Is there a bond in the 1sσg state of Be₂⁷⁺?

An electron in ℝ³ has H = −½Δ − 4/r_A − 4/r_B in atomic units, with A and B fixed R apart. In ξ = (r_A+r_B)/R and η = (r_B−r_A)/R, the level that becomes 1s in the united atom, 1sσg, has axial angular momentum m = 0, no node in ξ and no node in η. With its energy E(R), does W = E + 16/R have a well, or dip under its limit at infinite R?

Bounds are rounded outwards (lower ones down, upper ones up), with R²E rounded down, distances after "good to" up and chords' coefficients to the nearest. The percentage and the limit on t come from the printed numbers, and are rounded down.

At large R, 1sσg becomes the symmetric pair of n = 1 parabolic states with n₁ = 0, n₂ = 0, at −8. There W ≈ −8 + 12/R (uncertified), which repels at long range through the charges 4 and 3 of the fragments.

With E = −2p²/R², 2r_Ar_B(H−E) is the sum of X = −∂(ξ²−1)∂ + p²(ξ²−1) − 8Rξ on ξ > 1 and Y = −∂(1−η²)∂ + p²(1−η²) on |η| < 1. X's lowest eigenvalue α and Y's lowest β grow with p and cancel at the level, so 1sσg lies above a trial energy exactly when α + β > 0 there. On Laguerre and Legendre series, X and Y are diagonal plus a sum of squares. Dropping the squares beyond a cut gives exact floors under α and β, and zeroing the coefficients beyond it gives ceilings. At R = 0.8, cuts at N Laguerre and L Legendre terms of the right parity give:
N | L | W ≥ | W ≤ | above −8?
2 | 2 | 5.5 | 5.9 | yes
2 | 3 | 5.8 | 5.9 | yes

By the virial theorem the product RE falls as R grows, with slope −⟨−½Δ⟩. So a floor under E at R keeps W ≥ −8 inwards as far as (RE + 16)/(−8). From R = 12:
E(12) ≥ −8.34, so RW ≥ 12×(−8.34) + 16 = −84.08, good to 10.6.
E(10.6) ≥ −8.38, so RW ≥ 10.6×(−8.38) + 16 = −72.828, good to 9.2.
E(9.2) ≥ −8.44, so RW ≥ 9.2×(−8.44) + 16 = −61.648, good to 7.8.
E(7.8) ≥ −8.52, so RW ≥ 7.8×(−8.52) + 16 = −50.456, good to 6.4.
E(6.4) ≥ −8.63, so RW ≥ 6.4×(−8.63) + 16 = −39.232, good to 5.
E(5) ≥ −8.81, so RW ≥ 5×(−8.81) + 16 = −28.05, good to 3.6.
E(3.6) ≥ −9.12, so RW ≥ 3.6×(−9.12) + 16 = −16.832, good to 2.2.
E(2.2) ≥ −9.85, so RW ≥ 2.2×(−9.85) + 16 = −5.67, good to 0.8.
E(0.8) ≥ −14.2, so RW ≥ 0.8×(−14.2) + 16 = 4.64, which isn't negative.
These 9 steps (20 ms) prove W ≥ −8 for all R ≤ 12. They exclude neither a well above −8 nor one beyond 12. The 12/R alone would allow steps of 12/8 ≈ 1.5; the first is 1.4, and the shortest but the last 1.4.

As the lowest level of its symmetry, 1sσg also has a concave R²E, since in lengths scaled by R it is the minimum of expectation values that are linear in R. So its chords are floors, and 5 of them (with coefficients shown rounded) do the same work:
0 to 1: R²E from 0 to −12.74, so W ≥ 3.26/R ≥ 3.26
1 to 2: R²E from −12.74 to −40.17, so W ≥ 14.69/R² − 11.43/R ≥ −2.05
2 to 5: R²E from −40.17 to −220.01, so W ≥ 79.7233/R² − 43.9467/R ≥ −6.06
5 to 8: R²E from −220.01 to −544.01, so W ≥ 319.99/R² − 92/R ≥ −6.62
8 to 12: R²E from −544.01 to −1200.01, so W ≥ 767.99/R² − 148/R ≥ −7.14

At R = 0.8, E ≤ −14.13 lies at least 6.13 under −8, which is at least 30.6% of the repulsion 16/0.8. Multiplying both charges by t and dividing R by t multiplies E by t² and the repulsion by t³, so 1sσg would dip under its limit for t < 0.306.